Sums of squares for the gap of a 5-state chain with a matrix-product ground state

On an infinite chain with the states |0⟩, |1⟩, |2⟩, |3⟩, |4⟩, Ω has amplitudes ⋯A(s₁)A(s₂)⋯, where
A(0) = [[0,0,1], [−2,0,0], [0,0,0]]
A(1) = [[0,0,0], [0,0,1], [2,0,0]]
A(2) = [[1,0,0], [0,2,0], [0,0,0]]
A(3) = [[0,1,0], [0,0,2], [0,0,0]]
A(4) = [[0,0,0], [2,0,0], [0,1,0]]
In H = Σhᵢ, each h = 2P₁ + P₂ + P₃ acts on 2 adjacent sites. The P's project on the spans of these vectors:
P₁: |00⟩ + |21⟩; |12⟩ − |44⟩; |00⟩ + |12⟩ + |40⟩; |00⟩ − |04⟩ − |21⟩ + |23⟩; |00⟩ + |04⟩ − |21⟩ + |23⟩ − |32⟩
P₂: |01⟩ + |30⟩; |01⟩ − |03⟩ − |34⟩; |03⟩ − |10⟩ + |43⟩; |03⟩ + 2|14⟩; |10⟩ − 2|41⟩; 2|03⟩ + |10⟩ + 2|22⟩ − |34⟩ − |43⟩
P₃: |02⟩ + |11⟩; |02⟩ − |11⟩ + |24⟩; |02⟩ − |13⟩ + |42⟩; |20⟩ + |31⟩ − |33⟩; |02⟩ − |11⟩ − |20⟩ − |24⟩ + |31⟩
Bound the bulk gap Δ.

All bounds are rounded outwards (lower ones down, upper ones up). The percentage width comes from the printed bounds, as does the percentage after “at least”, which is rounded down.

The entries of A(s₁)A(s₂) give the 2-site states that occur in Ω:
(1,1): 2|01⟩ + |22⟩ − 2|30⟩ + 2|34⟩
(1,2): |04⟩ + |23⟩ + 2|32⟩
(1,3): |20⟩ + |31⟩ + 2|33⟩
(2,1): −2|02⟩ + 2|11⟩ − 4|20⟩ + 4|24⟩ + 4|31⟩ + 2|42⟩
(2,2): −2|03⟩ + |14⟩ + 4|22⟩ + 2|34⟩ + 2|43⟩
(2,3): −2|00⟩ + 2|21⟩ + 4|23⟩ + 2|40⟩
(3,1): 2|12⟩ − 2|40⟩ + 2|44⟩
(3,2): 2|13⟩ + 2|42⟩
(3,3): 2|10⟩ + |41⟩ + 2|43⟩
They span 9 of 25 dimensions. Products of length 2 span all 3×3 matrices and 3 sites have exactly 9 zero-energy states. So on any longer stretch those differ only by their end indices, and Ω is the infinite chain's only one.

The transfer map E(X) = ΣA(s)XA(s)ᵀ is [[1,1,1], [8,4,5], [4,1,0]] on X₁₁,X₂₂,X₃₃ and [[2,2,−2], [2,0,2], [0,0,0]] on X₁₂,X₂₃,X₃₁ (likewise transposed). From (x + 1)²x²(x − 7)(x² − 2x − 4)² = 0 its top eigenvalue is λ = 7, with left eigenvector L = diag(2, 1, 1) and right R = diag(4, 19, 5). The next in modulus is 3.24, so the correlation length is 1.30.

One site has density matrix [[26,0,0,0,−16], [0,21,0,10,0], [0,0,84,0,0], [0,10,0,58,0], [−16,0,0,0,35]]/224. A single mode Σₓe^(ikx)(Oₓ − ⟨O⟩)Ω is orthogonal to Ω, so Δ is at most its energy f/S, where f and S are the Fourier sums over all x of ⟨O₀†HOₓ⟩ and of the connected Cₓ = ⟨O₀†Oₓ⟩. Cₓ and S come from unrounded values. The 9 best distinct bounds from the |s⟩⟨t|, with k the best multiple of π/2 or π/3 for each O:
O | ⟨O⟩ | C₀, C₁, C₂ | f | k | S | Δ ≤
|2⟩⟨0| | 0 | 13/112, 1/49, 2/343 | 0.1673 + 0.002360 cos k | 0 | 627/3472 | 0.940
|2⟩⟨3| | 0 | 29/112, 19/392, 57/1372 | 0.3513 + 0.01018 cos k | 0 | 0.4997 | 0.724
|2⟩⟨4| | 0 | 5/32, 1/49, 23/686 | 0.1814 − 0.02381 cos k | 0 | 0.3083 | 0.512
|3⟩⟨0| | 0 | 13/112, 0, 5/1372 | 0.1243 + 0.005892 cos k | π | 807/6608 | 0.970
|3⟩⟨1| | 5/112 | 0.0918, −25/12544, −15/87808 | 0.0916 − 0.0130 cos k | 0 | 0.0876 | 0.898
|3⟩⟨2| | 0 | 3/8, 19/392, 57/1372 | 0.374 − 0.0830 cos k | 0 | 0.616 | 0.473
|3⟩⟨3| | 29/112 | 0.192, −0.0415, 0.0102 | 0.2727 − 0.03062 cos k | π | 265/882 | 1.01
|3⟩⟨4| | 0 | 5/32, 19/392, 0 | 0.148 + 0.0207 cos k | 0 | 397/1568 | 0.667
|4⟩⟨2| | 0 | 3/8, 1/49, 23/686 | 0.5055 − 0.0009267 cos k | 0 | 915/1736 | 0.958
Optimizing a plane wave of one tensor B that replaces the A's on 1, 2, 3 sites (36, 180, 900 parameters, 4 s) gives Δ ≤ 0.134, 0.119, 0.117 at k = 0.

Lower bounds. Let εₘ be the least nonzero level of m consecutive terms with open ends. Terms more than 1 apart commute, so their products are ≥ 0, and ‖h‖ ≤ 2. Squaring the block and adding its translates, as Knabe did, then gives Δ ≥ (mεₘ − 2)/(m − 1), which no length below makes positive. More flexibly, a semidefinite program makes Σᵢⱼhᵢhⱼ/(m − |i − j|) − γΣhᵢ/m + Y⊗1 − 1⊗Y ≥ 0 on the block, where Y acts on the excited states of m − 1 terms, within each class of strings that they connect. Over all translates Y cancels and only distant products are missing, so H² ≥ γH and Δ ≥ γ.
m | largest matrix | εₘ ≥ | unknowns in Y | γ | seconds
2 | 42 | 0.1279 | 51 | fails (≈ −0.48) | 0.04
3 | 209 | 0.1468 | 2301 | 0.0967 | 5

What mattered at m = 3. Each version of that inequality is limited by a worst block state (uncertified), whose products at distance 0, 1, … add up to about the best γ, in units of its energy. With Y = 0 it has 7, 48, 45% of its energy on successive terms, whereas Y forces equal shares.
version | % of its energy in the leading parts of h | products by distance | γ
Y = 0 | P₂: 44, P₃: 32, P₁: 24 | 1.241, −1.642, 0.054 | none
no products beyond distance 1 | P₃: 36, P₂: 35, P₁: 29 | 1.289, −1.410 | none
full | P₃: 39, P₂: 32, P₁: 29 | 1.2910, −1.2900, 0.0956 | 0.0967
The best trial state puts 31, 30, 39% of its energy in P₁, P₂, P₃.

So 0.0967 ≤ Δ ≤ 0.117, a width of 17% of the upper bound. The level ε₃ exceeds Δ by at least 25%. A ring of 6 sites has gap 0.114 (uncertified).